The scattering parameter of the Woods–Saxon potential of radius 12 in four dimensions, ℓ = 0, bounded by its Born series

In the continuum in four dimensions, H = −∇² + g v(r) (ħ = 1, mass ½), with v(r) = 1/(1 + e^(r − 12)). At zero energy and ℓ = 0 the radial function R approaches 1 − a/r². How tightly do N Born terms confine a at g = −0.024 and g = 0.12, and what changes with ℓ = 1?

Bounds are rounded outwards (lower ones down, upper ones up), as is the limit on the eigenvalues x, but coefficients in formulas go to the nearest. Percentages, except shares of μ, come from the printed numbers.

In the Born series a = m₀g − m₁g² + m₂g³ − …, each order inserts v and the zero-energy Green function 1/(2 max(r, s)²) once more. Piecewise Taylor polynomials enclose these nested integrals in 0.9 s:

m₀ = ∫ r³ v dr/2 ≈ 2952.988
m₁ ≈ 68155.07, m₂ ≈ 1666682, m₃ ≈ 4.109538×10⁷, m₄ ≈ 1.014783×10⁹, m₅ ≈ 2.506542×10¹⁰, m₆ ≈ 6.191568×10¹¹

These are moments of a positive measure μ on the eigenvalues x of the Birman–Schwinger kernel K = √v (−∇²)⁻¹ √v, and a = ∫ g dμ/(1 + gx). Here Tr K ≈ 36.822 and Tr K² ≈ 640.89, which exceeds each x², so 0 < x < 1/0.039. For g > −0.039, Jensen's inequality for dμ shows that 2952.99g/(1 + 23.0800g) is below a for repulsion and above it for attraction. For x dμ it gives a ≤ 2952.99g − 68155.1g²/(1 + 24.4543g). For (1 − 0.039x)dμ, whose mean is (m₁ − 0.039m₂)/(m₀ − 0.039m₁) ≈ 10.6953, it gives a ≥ 506.004g/(1 + 10.6953g) + 2446.98g/(1 + 1000g/39). With m₀m₂ − m₁² ≈ 2.7658×10⁸, m₀m₃ − m₁m₂ ≈ 7.7614×10⁹ and m₁m₃ − m₂² ≈ 2.3031×10¹⁰, the two-point Gauss rule sharpens the first formula to (2952.99g + 14712.4g²)/(1 + 28.0622g + 83.2722g²). Decimals are shown rounded, while these formulas, the Born sums and the bounds use unrounded ones. The tables use such rules for N moments, fixing nodes at the ends of the range as needed (Radau, Lobatto), and gaps are relative to a as found by direct integration.

At g = −0.024 the sector has no bound state, since 0.024 < 0.039:
N | Born sum | lower | upper | gap
1 | −70.87 | −185 | −70 | 69%
2 | −110.1 | −173.0 | −158.8 | 8.5%
3 | −133.2 | −169.1 | −165.90 | 1.9%
4 | −146.8 | −167.28 | −166.627 | 0.39%
5 | −154.9 | −166.678 | −166.64800 | 0.018%
6 | −159.7 | −166.6499 | −166.648724 | 0.00071%
Direct integration (uncertified) gives −166.648736, so the four-term sum misses by 12% and the Gauss rule by 0.013%.

At g = 0.12 the series diverges, its radius being below m₀/m₁ ≈ 0.04333:
N | Born sum | lower | upper | gap
1 | 354.4 | 86 | 355 | 264%
2 | −627.1 | 94.0 | 114 | 20%
3 | 2253 | 98.6 | 105.0 | 6.3%
4 | −6269 | 101.71 | 103.7 | 2.0%
5 | 18980 | 101.78 | 101.971 | 0.19%
6 | −55860 | 101.9363 | 101.961 | 0.024%
7 | 166000 | 101.9368 | 101.93840 | 0.0016%
Direct integration (uncertified) gives 101.93824, so the upper bound has 89% of the slack at N = 4.

With ℓ = 1, R approaches r − a/r³:
m₀ = ∫ r⁵ v dr/4 ≈ 171203.0
m₁ ≈ 1324013, m₂ ≈ 1.202849×10⁷, m₃ ≈ 1.127717×10⁸
Now Tr K ≈ 18.411 and Tr K² ≈ 102.70, so 0 < x < 1/0.098. For g > −0.098, 63122.7g/(1 + 3.50354g) + 108080g/(1 + 500g/49) ≤ a ≤ 171203g − 1324010g²/(1 + 9.08488g). At g = −0.024 that is −5089.3 ≤ a ≤ −5084.1, around the integrated −5086.189, a gap of 0.10% instead of 1.9%. The Gauss rule (171203g + 565720g²)/(1 + 11.0380g + 15.1044g²) gives a ≤ −5086.143. Numerically, the largest x is 1/0.1054 instead of 1/0.04048, and its share of μ 77% instead of 92%.